Young-diagram inequalities for the SU(5) branched chain

For each n ∈ ℤ, the sites aₙ, bₙ and cₙ have five states (colours), P swaps two sites, and

H = Σₙ [2 [P(aₙ, cₙ) + P(cₙ, aₙ₊₁)] − 3 P(aₙ, bₙ)].

Bound the ground-state energy per cell, e, in exact rationals.

Bounds and percentage ranges are rounded outwards (lower ends down, upper ends up). The gap and percentages come from the printed bounds.

Averaged over n, let x = ⟨P(aₙ, cₙ) + P(cₙ, aₙ₊₁)⟩/2 and y = ⟨P(aₙ, bₙ)⟩, so that e = 4x − 3y. A block here is two groups of sites, with one coupling inside each and one between them. The sum P(A) of all swaps in a group equals Σ(column − row) over the boxes of its Young diagram, which has at most five rows and is written by row lengths. The swaps across are P(A; B) = P(A ∪ B) − P(A) − P(B), and α⊗β → γ gives the diagrams of A, B and A ∪ B. A block's lowest level, averaged over its images under the lattice's symmetries, is a linear inequality on the means, and a linear program combines these.

Single bonds give x ≥ −1 and y ≤ 1, so e ≥ −4 − 3 = −7. Such blocks of three, four, five or six gain nothing in x and y alone.

All two-group blocks of up to six among seven consecutive sites (ordered a₁, b₁, c₁, a₂, …), with 13 unknowns, stay at −7.

From above, take products of antisymmetrized blocks. A swap is −1 inside one, and between blocks its mean is the chance of equal colours. Periods of 1, 2, 3 and 4 cells were searched.
- Single sites, repeated every cell: give colour 1 to a₁, b₁ and colour 2 to c₁. Then x = 0 and y = 1, so e ≤ −3.
- Pairs, repeated every two cells: antisymmetrize c₁a₂ in colours {1, 2} and c₂a₃ in colours {3, 4}; give colour 1 to b₂ and colour 3 to b₁. Then x = (−2×1 + 2×0)/4 = −1/2 and y = 1/2, so e ≤ −7/2 = −3.5.
- Up to five sites, repeated every two cells: antisymmetrize c₁a₂c₂ in colours {1, 2, 3}; give colour 1 to b₂ and colour 4 to a₁, b₁. Then x = (−2×1 + 2×0)/4 = −1/2 and y = (1 + 1/3)/2 = 2/3, so e ≤ −4.

Numerically, weighted clusters of 7 sites certify e ≥ −5.884 (0.2 s for the best cluster tried), and a matrix-product state of bond dimension 32 certifies e ≤ −5.545 (18 s). The gap between the rational bounds −7 and −4 is 3.00, about 52% of the best upper bound's depth below the infinite-temperature energy of 0.2. By the numerical bounds, the rational lower bound's own error is 37 to 49% of that gap.

The matrix-product state has x = −0.7206 and y = 0.8875 (uncertified). Its excess over −7 is the sum of each inequality's slack times its multiplier:

inequality | slack | multiplier | product
x ≥ −1 | 0.2794 | 4 | 1.1176
y ≤ 1 | 0.1125 | 3 | 0.3375

These products, from the rounded means, add up to 1.4551.